Lower bounds from spin-reflection positivity for m-xylylene in the Hubbard model

The molecule is C₈H₈, with the SMILES [CH2]c1cccc([CH2])c1. Its eight carbons, numbered in that order, have one π orbital each, and the eight bonds are 1–2–…–7, 2–8 and 6–8. The Hamiltonian is H = −t Σ hᵢⱼ + U Σ nᵢ↑nᵢ↓, where hᵢⱼ = Σσ (c†ᵢσ cⱼσ + h.c.) hops along a bond. Here t = 1 and U = 1, so energies are in units of t.

E(M) is the lowest energy of this finite lattice model with eight π electrons and Sᶻ = M, that is, with total spin at least M. We certify these energies and the spin gap.

Bounds are rounded outwards (lower ones down, upper ones up), unless marked ≈. Differences and percentages come from the printed numbers, and errors marked < are rounded up.

Atoms 1, 3, 5, 7 and 8 form one sublattice, against three in the other, and we start from half the difference, M = 1. Exchange particles and holes for the down spins, with a sign on one sublattice. A state becomes a 56×56 matrix W, indexed by the occupations a of five up electrons and b of five down holes. H acts as L(W) = TW + WT + D∘W, where T is the spinless hopping, ∘ multiplies entries, and D(a, b) = 5 − a·b. The cross term is minus a Gram matrix.

Replacing a Hermitian W by |W| can't raise that term and changes no other, so some lowest state has W₀ ⪰ 0 (Lieb). If W ≻ 0 and L(W) ⪰ eW, then E(1) tr(W₀W) = tr(W₀L(W)) ≥ e tr(W₀W). This matrix form of Barta's bound needs only 56×56 factorizations for 3,136 amplitudes. The Hückel levels are ±2.175, ±1.414, ±1.126 and 0 (twice). W = 1 has L(W) = 2T, so the lowest five give e ≈ 2×(−4.715) = −9.430. The best determinant found gives −7.69085 and a converged Lanczos vector −7.79112. Errors below are measured from the latter, as shares of the correlation energy between the two, 0.10027.

The matrix exp(−βT) is a projected spin-density-wave state, and multiplying its entries by exp(−gD), a Gutzwiller factor, keeps it positive. With tr W² = 1 and δ = 10⁻⁷ added to the diagonal, the largest e and the Rayleigh quotient bracket E(1) (a dash is below −100):

β | g = 0 | g = 0.05 | g = 0.1 | g = 0.2 | g = 0.3
0.3 | [−8.49, −4.2] | [−8.52, −4.1] | [−8.55, −3.9] | [−8.61, −3.6] | [−8.67, −3.3]
0.5 | [−8.19, −5.8] | [−8.22, −5.6] | [−8.25, −5.5] | [−8.32, −5.2] | [−8.38, −4.9]
0.7 | [−8.05, −6.6] | [−8.05, −6.5] | [−8.08, −6.4] | [−8.14, −6.2] | [−8.20, −5.9]
1.5 | [–, −7.60] | [−28, −7.62] | [−11.9, −7.63] | [−7.90, −7.59] | [−7.95, −7.49]
3 | [–, −7.67] | [−47, −7.723] | [−20, −7.757] | [−15.0, −7.776] | [−14.1, −7.731]
10 | [–, −7.66] | [–, −7.712] | [−98, −7.748] | [−90, −7.773] | [−87, −7.734]

The best lower bound here, at β = 1.5 and g = 0.2, errs by 109%, and the best upper bound, at β = 3 and g = 0.2, by 15%. The latter state's own lower bound is worse than that of W = 1. Lanczos vectors grown from W = 1 needn't be positive, so δ is tuned for their lower bounds.

steps | least eigenvalue of W | δ | E(1) ≥ | error | E(1) ≤ | error
4 | −0.05 | 0.1 | −8.16 | 368% | −6.621 | >1000%
8 | −0.005 | 0.1 | −7.95 | 158% | −7.778 | 13%
12 | −4×10⁻⁴ | 0.01 | −7.813 | 22% | −7.79097 | 0.15%
16 | 10⁻⁵ | 0.001 | −7.7943 | 3.2% | −7.79112 | <0.010%

After 48 Lanczos steps, W's eigenvalues begin 0.989, 0.084, 0.063, 0.060 and 0.054. With δ = 10⁻⁷ it proves −7.79114 ≤ E(1) ≤ −7.79112, in 0.03 s. Other sectors go the same way.

M | size of W | free electrons | E(M) ≥ | E(M) ≤ | E(M) − E(M − 1)
0 | 70 | −9.430 | −7.7912 | −7.7911 | –
1 | 56 | −9.430 | −7.7912 | −7.7911 | [−0.0001, 0.0001]
2 | 28 | −7.178 | −5.9085 | −5.9084 | [1.8826, 1.8828]
3 | 8 | −4.350 | −3.5464 | −3.5463 | [2.3620, 2.3622]
4 | 1 | 0.000 | 0.0000 | 0.0000 | [3.5463, 3.5464]

So E(1) belongs to a triplet, no state lies more than 0.0001 below it, and the lowest state of higher spin is 1.8826 to 1.8828 above it, against 2.252 for free electrons.